Quantum Max Cut on a graph with 9 vertices and 13 edges

On 9 qubits, hᵢⱼ = (1 − SWAPᵢⱼ)/2 projects on a singlet. Bound the top eigenvalue λ of Σ hᵢⱼ over the 13 edges 1–2, 1–4, 2–3, 2–7, 3–4, 3–6, 3–7, 4–5, 5–6, 5–9, 6–7, 7–8, 8–9.

Bounds are rounded outwards (lower ones down, upper ones up). Percentages come from the printed bounds, and the share of λ that the matching achieves is rounded down.

Any state's score bounds λ from below. A maximum cut, {1,3,5,7,9} | {2,4,6,8}, misses 3–7, 5–9, and scores 11/2 as a product state. Singlets on the matching 1–4, 3–6, 5–9, 7–8 leave 1/4 on the other edges, and score 4 + 9/4 = 6.25.

From above, a star of d edges has Σh ≤ (d+1)/2, so the positive parts of 2⟨h⟩ − 1 form a fractional matching. Its dual, yᵢ + yⱼ ≥ 1 with y = 1/2 on every vertex, gives λ ≤ (13 + 4.5)/2 = 8.75.

Squares of Hermitian operators are nonnegative, and expand by h² = h and {hᵢⱼ, hᵢₖ} = (hᵢⱼ + hᵢₖ − hⱼₖ)/2.
  (2 − (h₁₂ + h₂₃ + h₂₇))² = 4 − 2(h₁₂ + h₂₃ + h₂₇) − 0.5(h₁₃ + h₁₇ + h₃₇), weight 126
  (7 − 4(h₁₄ + h₃₄) − 2h₄₅)² = 49 − 28(h₁₄ + h₃₄) − 16h₄₅ − 8h₁₃ − 4(h₁₅ + h₃₅), weight 9
  (4 − h₄₅ − 2h₅₆ − 3h₅₉)² = 16 − 4.5h₄₅ − 8h₅₆ − 10.5h₅₉ − h₄₆ − 1.5h₄₉ − 3h₆₉, weight 24
  (2 − (h₃₆ + h₅₆ + h₆₇))² = 4 − 2(h₃₆ + h₅₆ + h₆₇) − 0.5(h₃₅ + h₃₇ + h₅₇), weight 30
  (3 − 2(h₇₈ + h₈₉))² = 9 − 6(h₇₈ + h₈₉) − 2h₇₉, weight 42
  (3 − 2(h₃₆ + h₃₇ + h₆₇))² = 9 − 6(h₃₆ + h₃₇ + h₆₇), weight 32
The weighted sum is ≥ 0, with constant 126×4 + 9×49 + 24×16 + 30×4 + 42×9 + 32×9 = 2115. Dropping non-edges, each coefficient of −h should reach 252:
  1–2: 126×2 = 252
  1–4: 9×28 = 252
  2–3: 126×2 = 252
  2–7: 126×2 = 252
  3–4: 9×28 = 252
  3–6: 30×2 + 32×6 = 252
  3–7: 126×0.5 + 30×0.5 + 32×6 = 270
  4–5: 9×16 + 24×4.5 = 252
  5–6: 24×8 + 30×2 = 252
  5–9: 24×10.5 = 252
  6–7: 30×2 + 32×6 = 252
  7–8: 42×6 = 252
  8–9: 42×6 = 252
So λ ≤ 2115/252 < 8.3929.

Diagonalization certifies 7.56216 ≤ λ ≤ 7.56217. Measured from the lower end, the stars are 16% off and these squares 11%. At level k of a hierarchy, a semidefinite program finds the best sum of squares of degree-k polynomials in Paulis or swaps:
  Pauli level 1 (36 moments): λ ≤ 10.8821, 44% off
  swap level 1 (414 moments): λ ≤ 7.8507, 3.8% off
  Pauli level 2 (414 moments, 0.2 s): λ ≤ 7.7200, 2.1% off
  swap level 1 plus products of two edges (1210 moments, 2 s): λ ≤ 7.56217, <0.001% off

Uncertified ⟨h⟩ at swap level 1 (in brackets, the top eigenstate): 0.73 (0.78) on 1–2, 0.67 (0.59) on 1–4, 0.57 (0.60) on 2–3, 0.58 (0.47) on 2–7, 0.66 (0.68) on 3–4, 0.66 (0.66) on 3–6, 0.21 (0.19) on 3–7, 0.62 (0.65) on 4–5, 0.63 (0.77) on 5–6, 0.63 (0.37) on 5–9, 0.51 (0.37) on 6–7, 0.69 (0.65) on 7–8, 0.68 (0.79) on 8–9. The relaxation puts 12.241 on the 36 pairs within {1…9}, where a total spin ≥ 1/2 allows (9 − 1)(9 + 3)/8 = 12. That constraint alone gives 7.7740, closing 27% of the gap. Summed before rounding, the relaxation puts 3.150 on 5–6, 5–9, 6–7, 7–8, 8–9, whose top eigenvalue is ≈ 3.118. That constraint alone gives 7.8476, closing 1% of the gap.

Total spin 9/2 scores 0. For each lower total spin S, the top eigenvalue, and its bound from swap level 1 with ⟨hS²⟩ = S(S+1)⟨h⟩ imposed:
  S = 7/2, irrep [8,1], dimension 9 − 1 = 8: 2.855; bound 2.869
  S = 5/2, irrep [7,2], dimension 36 − 9 = 27: 5.079; bound 5.223
  S = 3/2, irrep [6,3], dimension 84 − 36 = 48: 6.587; bound 6.852
  S = 1/2, irrep [5,4], dimension 126 − 84 = 42: 7.562; bound 7.760
Only S = 1/2 has a bound reaching λ.

By the printed squares alone, the matching achieves 6.25/8.3929 ≥ 74.4% of λ. With an integral matching the star formula would read (13 + 4)/2 = 8.5, and the squares prove that too.